Bounds on ground-state properties from bounds on energies

Example 1: the radical C₄H₂Al (SMILES C#[C][Al][C]#C), in the valence orbitals of 6-31G

The radical C₄H₂Al (SMILES C#[C][Al][C]#C, with its heavy atoms numbered from the left). Its nuclei are fixed at these points, in Å:
C1 0.108 −3.122 0
C2 −0.291 −1.97 0
Al 0 0 0
C4 0.291 1.97 0
C5 −0.108 3.122 0
H6 0.34 −4.153 0
H7 −0.34 4.153 0
We keep 21 electrons in 22 localized ROHF/6-31G valence orbitals of the doublet, freeze 18 core electrons and leave out everything beyond the span of the intrinsic atomic orbitals (built on a minimal ANO-RCC basis). Filled in Hartree–Fock: 1 = σ(C1–C2), 2 = π(C1–C2), 3 = πz(C1–C2), 4 = σ(C1–H6), 5 = σ(C2–Al), 6 = σ(Al–C4), 7 = σ(C4–C5), 8 = π(C4–C5), 9 = πz(C4–C5), 10 = σ(C5–H7). Half filled: 11 = σ*(C2–Al–C4). Empty: 12 = σ*(C1–C2), 13 = π*(C1–C2), 14 = πz*(C1–C2), 15 = σ*(C1–H6), 16 = σ*′(C2–Al–C4), 17 = pz(Al), 18 = p(Al), 19 = σ*(C4–C5), 20 = π*(C4–C5), 21 = πz*(C4–C5), 22 = σ*(C5–H7).

H is the Hamiltonian in these orbitals, defined by its integrals rounded to doubles, and E₀ is its lowest doublet energy, in this finite basis and not the continuum. Energies are in millihartree, measured from the Hartree–Fock energy, rounded to −394.25999 hartree. Hartree–Fock means the solution that our iterations reach, which need not be the lowest. Bounds are proved, rounding errors included, and other numbers are only computed. The bounds are rounded outwards, and the windows between them come from the printed numbers. A solve can stop short of its optimum, usually by under 0.1 millihartree, so two solves of the same program can differ slightly.

A lower bound L comes from a semidefinite program that writes H − L as a sum of squares, plus terms that vanish at this electron number and spin. The P, Q and G conditions supply the squares O†O in which O is a sum of terms a_p a_q (P), of terms a†_p a†_q (Q), or of terms a†_p a_q and a constant (G). The T2′ condition supplies (C + u)†(C + u) + (C + v)(C + v)†, whose three-body parts cancel. Here C is a sum of cubic terms a†_p a_q a_r, and u and v are sums of single annihilators. We take the state with S_z = S, and use the terms of T2′ that change S_z by ½. The dual program minimizes the energy over one- and two-electron density matrices that give the vanishing terms a zero mean and no allowed square a negative one. No real state need have these relaxed density matrices.

An upper bound comes from a trial state, for which we try two or more choices of orbitals and starting point, suggested by a rough solve with T2′, and keep the most promising. Apart from the bound, we compute the state's second-order perturbation correction, from a random sample of its terms if there are too many to sum. After the rough solve, each solve starts near the trial state's density matrices or from an earlier solution, so a relaxed value that hardly affects the lower bound can stay too close to the trial state's.

A selected-CI trial state of about 2 million determinants in localized orbitals gives E₀ ≤ −308.51, and second-order perturbation theory would lower its energy by 1.0. P, Q and G give E₀ ≥ −420.10, so the window between the bounds is 111.59 wide. Adding T2′ gives E₀ ≥ −315.05, a window of 6.54.

To bound the mean of an observable A, let E(λ) be the lowest doublet energy of H + λ(A − m), where m is the trial state's mean, rounded. Every lowest doublet of H has E(λ) ≤ E₀ + λ(⟨A⟩ − m), and E₀ ≤ U = −308.51. So a lower bound L on E(λ) gives ⟨A⟩ ≥ m − (U − L)/λ if λ > 0, and ⟨A⟩ ≤ m + (U − L)/|λ| if λ < 0.

If the window is W at λ = 0 and L falls by χλ²/2, the best |λ| is √(2W/χ), which bounds ⟨A⟩ to within √(2Wχ). We estimate χ as 2σ²/Δ, where σ² is the squared norm of (A − m)ψ and Δ is its mean excitation energy, both within the determinants of the trial state ψ. Each solve also gives the relaxed mean of A, and so that of H itself, which is L − λ(relaxed mean of A − m). At the best λ this equals U. So we raise |λ| if it lies below U, and lower |λ| if it lies above. For each sign we stop when it is near U, when the relaxed mean of A is nearly at the end of its range, or after four tries.

Observable 1 is the occupation of pz(Al). Its mean is 0.000 in Hartree–Fock and m = 0.908 in the trial state. The relaxed density matrices give 0.342 with P, Q and G, and 0.775 with T2′. Here σ² = 0.091 and Δ = 380, so χ ≈ 4.8×10⁻⁴.

With P, Q and G, W ≈ 110, so we start at |λ| = 680 and expect ±0.32.
λ | relaxed mean of A | E(λ) ≥ | ⟨A⟩ | relaxed mean of H − U
680 | 0.010 | −1015.42 | ≥ m − 706.91/680 ≥ −0.132 | −96
2000 | 0.002 | −2207.65 | ≥ m − 1899.14/2000 ≥ −0.042 | −87
4700 | 0.001 | −4656.04 | ≥ m − 4347.53/4700 ≥ −0.018 | −85
−680 | 1.960 | −848.71 | ≤ m + 540.20/680 ≤ 1.703 | 175
−400 | 1.900 | −560.58 | ≤ m + 252.07/400 ≤ 1.539 | 145
−250 | 1.384 | −430.11 | ≤ m + 121.60/250 ≤ 1.395 | −3
So −0.018 ≤ ⟨A⟩ ≤ 1.395. The lower end is no news, as A ≥ 0 in any state.

With T2′, W ≈ 6.5, so we start at |λ| = 160 and expect ±0.079.
λ | relaxed mean of A | E(λ) ≥ | ⟨A⟩ | relaxed mean of H − U
160 | 0.011 | −453.86 | ≥ m − 145.35/160 ≥ −0.001 | −1.8
190 | 0.010 | −480.78 | ≥ m − 172.27/190 ≥ 0.001 | −1.6
220 | 0.009 | −507.73 | ≥ m − 199.22/220 ≥ 0.002 | −1.4
250 | 0.008 | −534.73 | ≥ m − 226.22/250 ≥ 0.003 | −1.2
−160 | 0.965 | −318.89 | ≤ m + 10.38/160 ≤ 0.973 | −1.3
So 0.003 ≤ ⟨A⟩ ≤ 0.973.

Observable 2 is the dipole moment along x, in atomic units, with the nuclei and any core included. Its mean is 0.000 in Hartree–Fock and m = 0.000 in the trial state. The relaxed density matrices give 0.000 with P, Q and G, and 0.000 with T2′. Here σ² = 4.4 and Δ = 670, so χ ≈ 0.013.

With P, Q and G, W ≈ 110, so we start at |λ| = 130 and expect ±1.7.
λ | relaxed mean of A | E(λ) ≥ | ⟨A⟩ | relaxed mean of H − U
130 | −3.067 | −658.89 | ≥ m − 350.38/130 ≥ −2.696 | 48
110 | −2.709 | −601.10 | ≥ m − 292.59/110 ≥ −2.660 | 5
−130 | 3.067 | −658.89 | ≤ m + 350.38/130 ≤ 2.696 | 48
−110 | 2.709 | −601.10 | ≤ m + 292.59/110 ≤ 2.660 | 5
So −2.660 ≤ ⟨A⟩ ≤ 2.660.

With T2′, W ≈ 6.5, so we start at |λ| = 32 and expect ±0.41.
λ | relaxed mean of A | E(λ) ≥ | ⟨A⟩ | relaxed mean of H − U
32 | −1.507 | −348.92 | ≥ m − 40.41/32 ≥ −1.263 | 7.8
21 | −1.322 | −333.38 | ≥ m − 24.87/21 ≥ −1.185 | 2.9
17 | −1.250 | −328.23 | ≥ m − 19.72/17 ≥ −1.160 | 1.5
−32 | 1.506 | −348.93 | ≤ m + 40.42/32 ≤ 1.264 | 7.8
−21 | 1.322 | −333.38 | ≤ m + 24.87/21 ≤ 1.185 | 2.9
−17 | 1.250 | −328.23 | ≤ m + 19.72/17 ≤ 1.160 | 1.5
So −1.160 ≤ ⟨A⟩ ≤ 1.160.

Observable 3 is the net charge of C5, from intrinsic atomic orbitals (built on a minimal ANO-RCC basis), with any outer orbital counted on its own atom. Its mean is −0.161 in Hartree–Fock and m = −0.143 in the trial state. The relaxed density matrices give −0.123 with P, Q and G, and −0.140 with T2′. Here σ² = 1.2 and Δ = 1300, so χ ≈ 0.0018.

With P, Q and G, W ≈ 110, so we start at |λ| = 350 and expect ±0.63.
λ | relaxed mean of A | E(λ) ≥ | ⟨A⟩ | relaxed mean of H − U
350 | −0.953 | −558.89 | ≥ m − 250.38/350 ≥ −0.859 | 33
300 | −0.836 | −521.33 | ≥ m − 212.82/300 ≥ −0.853 | −5
−350 | 0.720 | −574.47 | ≤ m + 265.96/350 ≤ 0.617 | 36
−300 | 0.600 | −534.32 | ≤ m + 225.81/300 ≤ 0.610 | −3
So −0.853 ≤ ⟨A⟩ ≤ 0.610.

With T2′, W ≈ 6.5, so we start at |λ| = 85 and expect ±0.15.
λ | relaxed mean of A | E(λ) ≥ | ⟨A⟩ | relaxed mean of H − U
85 | −0.344 | −323.49 | ≥ m − 14.98/85 ≥ −0.320 | 2.1
73 | −0.316 | −321.24 | ≥ m − 12.73/73 ≥ −0.318 | −0.1
−85 | 0.065 | −324.01 | ≤ m + 15.50/85 ≤ 0.040 | 2.2
−72 | 0.034 | −321.50 | ≤ m + 12.99/72 ≤ 0.038 | −0.2
So −0.318 ≤ ⟨A⟩ ≤ 0.038.

Observable 4 is the probability n↑n↓ that πz*(C1–C2) holds two electrons. Its mean is 0.000 in Hartree–Fock and m = 0.021 in the trial state. The relaxed density matrices give 0.033 with P, Q and G, and 0.022 with T2′. Here σ² = 0.020 and Δ = 950, so χ ≈ 4.2×10⁻⁵.

With P, Q and G, W ≈ 110, so we start at |λ| = 2300 and expect ±0.096.
λ | relaxed mean of A | E(λ) ≥ | ⟨A⟩ | relaxed mean of H − U
2300 | 0.001 | −456.12 | ≥ m − 147.61/2300 ≥ −0.044 | −102
−2300 | 0.989 | −2030.86 | ≤ m + 1722.35/2300 ≤ 0.770 | 504
−890 | 0.917 | −688.70 | ≤ m + 380.19/890 ≤ 0.449 | 417
−380 | 0.110 | −436.41 | ≤ m + 127.90/380 ≤ 0.358 | −94
−600 | 0.416 | −479.03 | ≤ m + 170.52/600 ≤ 0.306 | 66
So −0.044 ≤ ⟨A⟩ ≤ 0.306. The lower end is no news, as A ≥ 0 in any state.

With T2′, W ≈ 6.5, so we start at |λ| = 560 and expect ±0.023.
λ | relaxed mean of A | E(λ) ≥ | ⟨A⟩ | relaxed mean of H − U
560 | 0.007 | −320.01 | ≥ m − 11.50/560 ≥ 0.000 | −3.7
880 | 0.0046 | −324.92 | ≥ m − 16.41/880 ≥ 0.002 | −2.0
1100 | 0.0037 | −328.63 | ≥ m − 20.12/1100 ≥ 0.002 | −1.1
−560 | 0.242 | −343.55 | ≤ m + 35.04/560 ≤ 0.084 | 88.7
−130 | 0.031 | −315.71 | ≤ m + 7.20/130 ≤ 0.077 | −5.9
−250 | 0.046 | −317.75 | ≤ m + 9.24/250 ≤ 0.058 | −3.0
−290 | 0.053 | −318.89 | ≤ m + 10.38/290 ≤ 0.057 | −1.1
So 0.002 ≤ ⟨A⟩ ≤ 0.057.

Observable 5 is the number of electrons in the orbitals that Hartree–Fock leaves empty. Its mean is 0.000 in Hartree–Fock and m = 1.384 in the trial state. The relaxed density matrices give 1.128 with P, Q and G, and 1.333 with T2′. Here σ² = 0.71 and Δ = 1500, so χ ≈ 9.5×10⁻⁴.

With P, Q and G, W ≈ 110, so we start at |λ| = 480 and expect ±0.46.
λ | relaxed mean of A | E(λ) ≥ | ⟨A⟩ | relaxed mean of H − U
480 | 0.189 | −905.75 | ≥ m − 597.24/480 ≥ 0.139 | −24
−480 | 9.089 | −1840.82 | ≤ m + 1532.31/480 ≤ 4.577 | 2166
−91 | 1.866 | −437.99 | ≤ m + 129.48/91 ≤ 2.807 | −86
−160 | 2.488 | −490.15 | ≤ m + 181.64/160 ≤ 2.520 | −5
So 0.139 ≤ ⟨A⟩ ≤ 2.520.

With T2′, W ≈ 6.5, so we start at |λ| = 120 and expect ±0.11.
λ | relaxed mean of A | E(λ) ≥ | ⟨A⟩ | relaxed mean of H − U
120 | 0.307 | −428.97 | ≥ m − 120.46/120 ≥ 0.380 | 8.8
75 | 0.355 | −381.55 | ≥ m − 73.04/75 ≥ 0.410 | 4.1
57 | 0.378 | −363.25 | ≥ m − 54.74/57 ≥ 0.423 | 2.6
47 | 0.393 | −353.27 | ≥ m − 44.76/47 ≥ 0.431 | 1.8
−120 | 1.773 | −333.82 | ≤ m + 25.31/120 ≤ 1.595 | 21.4
−54 | 1.510 | −318.35 | ≤ m + 9.84/54 ≤ 1.567 | −3.0
−68 | 1.547 | −320.36 | ≤ m + 11.85/68 ≤ 1.559 | −0.8
So 0.431 ≤ ⟨A⟩ ≤ 1.559.

Observable 6 is the ionic weight, the sum of n↑n↓ over the orbitals (π(C1–C2) ± π*(C1–C2))/√2, which lie mostly at the bond's two ends. Its mean is 0.500 in Hartree–Fock and m = 0.380 in the trial state. The relaxed density matrices give 0.373 with P, Q and G, and 0.378 with T2′. Here σ² = 0.24 and Δ = 780, so χ ≈ 6.2×10⁻⁴.

With P, Q and G, W ≈ 110, so we start at |λ| = 600 and expect ±0.37.
λ | relaxed mean of A | E(λ) ≥ | ⟨A⟩ | relaxed mean of H − U
600 | 0.073 | −539.95 | ≥ m − 231.44/600 ≥ −0.006 | −47
810 | 0.040 | −608.43 | ≥ m − 299.92/810 ≥ 0.009 | −25
920 | 0.030 | −646.39 | ≥ m − 337.88/920 ≥ 0.012 | −16
−600 | 1.846 | −745.21 | ≤ m + 436.70/600 ≤ 1.108 | 443
−250 | 0.660 | −460.01 | ≤ m + 151.50/250 ≤ 0.986 | −82
−370 | 0.839 | −502.54 | ≤ m + 194.03/370 ≤ 0.905 | −24
−410 | 1.012 | −524.01 | ≤ m + 215.50/410 ≤ 0.906 | 44
So 0.012 ≤ ⟨A⟩ ≤ 0.905.

With T2′, W ≈ 6.5, so we start at |λ| = 140 and expect ±0.090.
λ | relaxed mean of A | E(λ) ≥ | ⟨A⟩ | relaxed mean of H − U
140 | 0.289 | −321.80 | ≥ m − 13.29/140 ≥ 0.285 | −0.6
−140 | 0.502 | −322.60 | ≤ m + 14.09/140 ≤ 0.481 | 3.0
−110 | 0.468 | −319.47 | ≤ m + 10.96/110 ≤ 0.480 | −1.3
So 0.285 ≤ ⟨A⟩ ≤ 0.480.

Example 2: CH₂=CH···H···F with H1 1.20 Å from C2 and 1.33 Å from F (doublet), in the valence orbitals of 6-31G

The definitions and methods carry over from above, with every symbol now referring to this example.

The reacting complex CH₂=CH···H···F, with H1 1.20 Å from C2 and 1.33 Å from F, in a straight line. Its nuclei are fixed at these points, in Å:
H1 −0.248 0.569 0
C2 −0.489 −0.607 0
C3 0.465 −1.514 0
H4 −1.533 −0.875 0
H5 0.248 −2.57 0
H6 1.508 −1.246 0
F 0.019 1.872 0
We keep 19 electrons in 16 localized ROHF/6-31G valence orbitals of the doublet, freeze 6 core electrons and leave out everything beyond the span of the intrinsic atomic orbitals (built on a minimal ANO-RCC basis). Filled in Hartree–Fock: 1 = σ(H1–C2), 2 = σ(C2–C3), 3 = σ(C2–H4), 4 = σ(C3–H5), 5 = σ(C3–H6), 6 = s(F), 7 = p(F), 8 = p′(F), 9 = pz(F). Half filled: 10 = πz(C2–C3). Empty: 11 = σ*(H1–C2), 12 = πz*(C2–C3), 13 = σ*(C2–C3), 14 = σ*(C2–H4), 15 = σ*(C3–H5), 16 = σ*(C3–H6).

Energies are in millihartree, measured from the Hartree–Fock energy, rounded to −177.24839 hartree.

A selected-CI trial state of about 1.7 million determinants in localized orbitals gives E₀ ≤ −192.08, and second-order perturbation theory would lower its energy by less than 0.01. P, Q and G give E₀ ≥ −242.33, so the window between the bounds is 50.25 wide. Adding T2′ gives E₀ ≥ −193.28, a window of 1.20.

Every lowest doublet of H has E(λ) ≤ E₀ + λ(⟨A⟩ − m), and E₀ ≤ U = −192.08.

Observable 1 is the number of electrons in the orbitals that Hartree–Fock leaves empty. Its mean is 0.000 in Hartree–Fock and m = 0.278 in the trial state. The relaxed density matrices give 0.333 with P, Q and G, and 0.282 with T2′. Here σ² = 0.41 and Δ = 1400, so χ ≈ 5.9×10⁻⁴.

With P, Q and G, W ≈ 50, so we start at |λ| = 410 and expect ±0.24.
λ | relaxed mean of A | E(λ) ≥ | ⟨A⟩ | relaxed mean of H − U
410 | 0.139 | −269.04 | ≥ m − 76.96/410 ≥ 0.090 | −20
540 | 0.114 | −288.88 | ≥ m − 96.80/540 ≥ 0.098 | −8
−410 | 2.238 | −519.88 | ≤ m + 327.80/410 ≤ 1.078 | 476
−110 | 0.478 | −255.57 | ≤ m + 63.49/110 ≤ 0.856 | −41
−190 | 0.669 | −278.45 | ≤ m + 86.37/190 ≤ 0.733 | −12
−220 | 0.775 | −291.88 | ≤ m + 99.80/220 ≤ 0.732 | 10
So 0.098 ≤ ⟨A⟩ ≤ 0.732.

With T2′, W ≈ 1.2, so we start at |λ| = 64 and expect ±0.038.
λ | relaxed mean of A | E(λ) ≥ | ⟨A⟩ | relaxed mean of H − U
64 | 0.236 | −194.59 | ≥ m − 2.51/64 ≥ 0.238 | 0.2
−64 | 0.345 | −195.42 | ≤ m + 3.34/64 ≤ 0.331 | 0.9
−46 | 0.325 | −194.39 | ≤ m + 2.31/46 ≤ 0.329 | −0.1
So 0.238 ≤ ⟨A⟩ ≤ 0.329.

Observable 2 is the bond order, half the occupation of σ(C3–H6) minus half that of σ*(C3–H6). Its mean is 1.000 in Hartree–Fock and m = 0.973 in the trial state. The relaxed density matrices give 0.964 with P, Q and G, and 0.972 with T2′. Here σ² = 0.040 and Δ = 1700, so χ ≈ 4.7×10⁻⁵.

With P, Q and G, W ≈ 50, so we start at |λ| = 1500 and expect ±0.069.
λ | relaxed mean of A | E(λ) ≥ | ⟨A⟩ | relaxed mean of H − U
1500 | −0.917 | −1499.04 | ≥ m − 1306.96/1500 ≥ 0.101 | 1528
220 | 0.938 | −246.79 | ≥ m − 54.71/220 ≥ 0.724 | −47
510 | 0.767 | −274.24 | ≥ m − 82.16/510 ≥ 0.811 | 23
430 | 0.850 | −261.34 | ≥ m − 69.26/430 ≥ 0.811 | −16
−1500 | 0.992 | −258.54 | ≤ m + 66.46/1500 ≤ 1.018 | −38
−3200 | 0.997 | −295.99 | ≤ m + 103.91/3200 ≤ 1.006 | −27
−5000 | 0.998 | −340.29 | ≤ m + 148.21/5000 ≤ 1.003 | −23
So 0.811 ≤ ⟨A⟩ ≤ 1.003. The upper end is no news, as A ≤ 1 in any state.

With T2′, W ≈ 1.2, so we start at |λ| = 230 and expect ±0.011.
λ | relaxed mean of A | E(λ) ≥ | ⟨A⟩ | relaxed mean of H − U
230 | 0.9496 | −195.63 | ≥ m − 3.55/230 ≥ 0.957 | 1.8
140 | 0.9612 | −194.08 | ≥ m − 2.00/140 ≥ 0.958 | −0.3
160 | 0.9594 | −194.34 | ≥ m − 2.26/160 ≥ 0.958 | −0.1
−230 | 0.9819 | −194.34 | ≤ m + 2.26/230 ≤ 0.983 | −0.2
So 0.958 ≤ ⟨A⟩ ≤ 0.983.

Observable 3 is the net charge of F, from intrinsic atomic orbitals (built on a minimal ANO-RCC basis), with any outer orbital counted on its own atom. Its mean is −0.783 in Hartree–Fock and m = −0.259 in the trial state. The relaxed density matrices give −0.283 with P, Q and G, and −0.261 with T2′. Here σ² = 0.24 and Δ = 590, so χ ≈ 8.1×10⁻⁴.

With P, Q and G, W ≈ 50, so we start at |λ| = 350 and expect ±0.28.
λ | relaxed mean of A | E(λ) ≥ | ⟨A⟩ | relaxed mean of H − U
350 | −0.829 | −364.35 | ≥ m − 172.27/350 ≥ −0.752 | 27
270 | −0.774 | −320.65 | ≥ m − 128.57/270 ≥ −0.736 | 10
−350 | 0.035 | −299.87 | ≤ m + 107.79/350 ≤ 0.049 | −5
So −0.736 ≤ ⟨A⟩ ≤ 0.049.

With T2′, W ≈ 1.2, so we start at |λ| = 54 and expect ±0.044.
λ | relaxed mean of A | E(λ) ≥ | ⟨A⟩ | relaxed mean of H − U
54 | −0.357 | −195.89 | ≥ m − 3.81/54 ≥ −0.330 | 1.5
35 | −0.321 | −194.36 | ≥ m − 2.28/35 ≥ −0.325 | −0.1
−54 | −0.182 | −195.42 | ≤ m + 3.34/54 ≤ −0.197 | 0.8
−41 | −0.197 | −194.51 | ≤ m + 2.43/41 ≤ −0.199 | 0.1
So −0.325 ≤ ⟨A⟩ ≤ −0.199.

Observable 4 is the probability n↑n↓ that πz(C2–C3) holds two electrons. Its mean is 0.000 in Hartree–Fock and m = 0.890 in the trial state. The relaxed density matrices give 0.836 with P, Q and G, and 0.889 with T2′. Here σ² = 0.098 and Δ = 790, so χ ≈ 2.5×10⁻⁴.

With P, Q and G, W ≈ 50, so we start at |λ| = 630 and expect ±0.16.
λ | relaxed mean of A | E(λ) ≥ | ⟨A⟩ | relaxed mean of H − U
630 | 0.001 | −728.11 | ≥ m − 536.03/630 ≥ 0.039 | 24
510 | 0.001 | −621.41 | ≥ m − 429.33/510 ≥ 0.048 | 24
410 | 0.002 | −532.57 | ≥ m − 340.49/410 ≥ 0.059 | 24
330 | 0.004 | −461.62 | ≥ m − 269.54/330 ≥ 0.073 | 23
−630 | 0.968 | −272.06 | ≤ m + 79.98/630 ≤ 1.017 | −31
−1100 | 0.980 | −311.96 | ≤ m + 119.88/1100 ≤ 0.999 | −21
−1500 | 0.985 | −349.07 | ≤ m + 156.99/1500 ≤ 0.995 | −14
−1800 | 0.988 | −378.01 | ≤ m + 185.93/1800 ≤ 0.994 | −10
So 0.073 ≤ ⟨A⟩ ≤ 0.994.

With T2′, W ≈ 1.2, so we start at |λ| = 98 and expect ±0.024.
λ | relaxed mean of A | E(λ) ≥ | ⟨A⟩ | relaxed mean of H − U
98 | 0.077 | −204.61 | ≥ m − 12.53/98 ≥ 0.762 | 67.1
11 | 0.885 | −193.29 | ≥ m − 1.21/11 ≥ 0.780 | −1.2
29 | 0.876 | −193.45 | ≥ m − 1.37/29 ≥ 0.842 | −1.0
41 | 0.869 | −193.66 | ≥ m − 1.58/41 ≥ 0.851 | −0.7
−98 | 0.916 | −194.58 | ≤ m + 2.50/98 ≤ 0.916 | 0.0
So 0.851 ≤ ⟨A⟩ ≤ 0.916.

Observable 5 is the occupation of p(F). Its mean is 2.000 in Hartree–Fock and m = 1.438 in the trial state. The relaxed density matrices give 1.475 with P, Q and G, and 1.440 with T2′. Here σ² = 0.28 and Δ = 310, so χ ≈ 0.0018.

With P, Q and G, W ≈ 50, so we start at |λ| = 240 and expect ±0.42.
λ | relaxed mean of A | E(λ) ≥ | ⟨A⟩ | relaxed mean of H − U
240 | 1.086 | −290.19 | ≥ m − 98.11/240 ≥ 1.029 | −14
280 | 1.061 | −304.81 | ≥ m − 112.73/280 ≥ 1.035 | −7
−240 | 1.948 | −323.10 | ≤ m + 131.02/240 ≤ 1.984 | −9
So 1.035 ≤ ⟨A⟩ ≤ 1.984.

With T2′, W ≈ 1.2, so we start at |λ| = 37 and expect ±0.066.
λ | relaxed mean of A | E(λ) ≥ | ⟨A⟩ | relaxed mean of H − U
37 | 1.349 | −194.93 | ≥ m − 2.85/37 ≥ 1.360 | 0.4
31 | 1.363 | −194.42 | ≥ m − 2.34/31 ≥ 1.362 | 0.0
−37 | 1.534 | −195.08 | ≤ m + 3.00/37 ≤ 1.520 | 0.6
−30 | 1.520 | −194.46 | ≤ m + 2.38/30 ≤ 1.518 | 0.1
So 1.362 ≤ ⟨A⟩ ≤ 1.518.

Observable 6 is the dipole moment along y, in atomic units, with the nuclei and any core included. Its mean is −3.845 in Hartree–Fock and m = −1.024 in the trial state. The relaxed density matrices give −1.165 with P, Q and G, and −1.031 with T2′. Here σ² = 8.5 and Δ = 570, so χ ≈ 0.030.

With P, Q and G, W ≈ 50, so we start at |λ| = 58 and expect ±1.7.
λ | relaxed mean of A | E(λ) ≥ | ⟨A⟩ | relaxed mean of H − U
58 | −4.649 | −359.25 | ≥ m − 167.17/58 ≥ −3.907 | 43
41 | −3.927 | −302.97 | ≥ m − 110.89/41 ≥ −3.729 | 8
−58 | 0.961 | −303.19 | ≤ m + 111.11/58 ≤ 0.892 | 4
So −3.729 ≤ ⟨A⟩ ≤ 0.892.

With T2′, W ≈ 1.2, so we start at |λ| = 8.9 and expect ±0.27.
λ | relaxed mean of A | E(λ) ≥ | ⟨A⟩ | relaxed mean of H − U
8.9 | −1.477 | −195.29 | ≥ m − 3.21/8.9 ≥ −1.385 | 0.8
6.7 | −1.368 | −194.41 | ≥ m − 2.33/6.7 ≥ −1.372 | 0.0
−8.9 | −0.625 | −195.07 | ≤ m + 2.99/8.9 ≤ −0.688 | 0.6
−7.2 | −0.698 | −194.43 | ≤ m + 2.35/7.2 ≤ −0.697 | 0.0
So −1.372 ≤ ⟨A⟩ ≤ −0.697.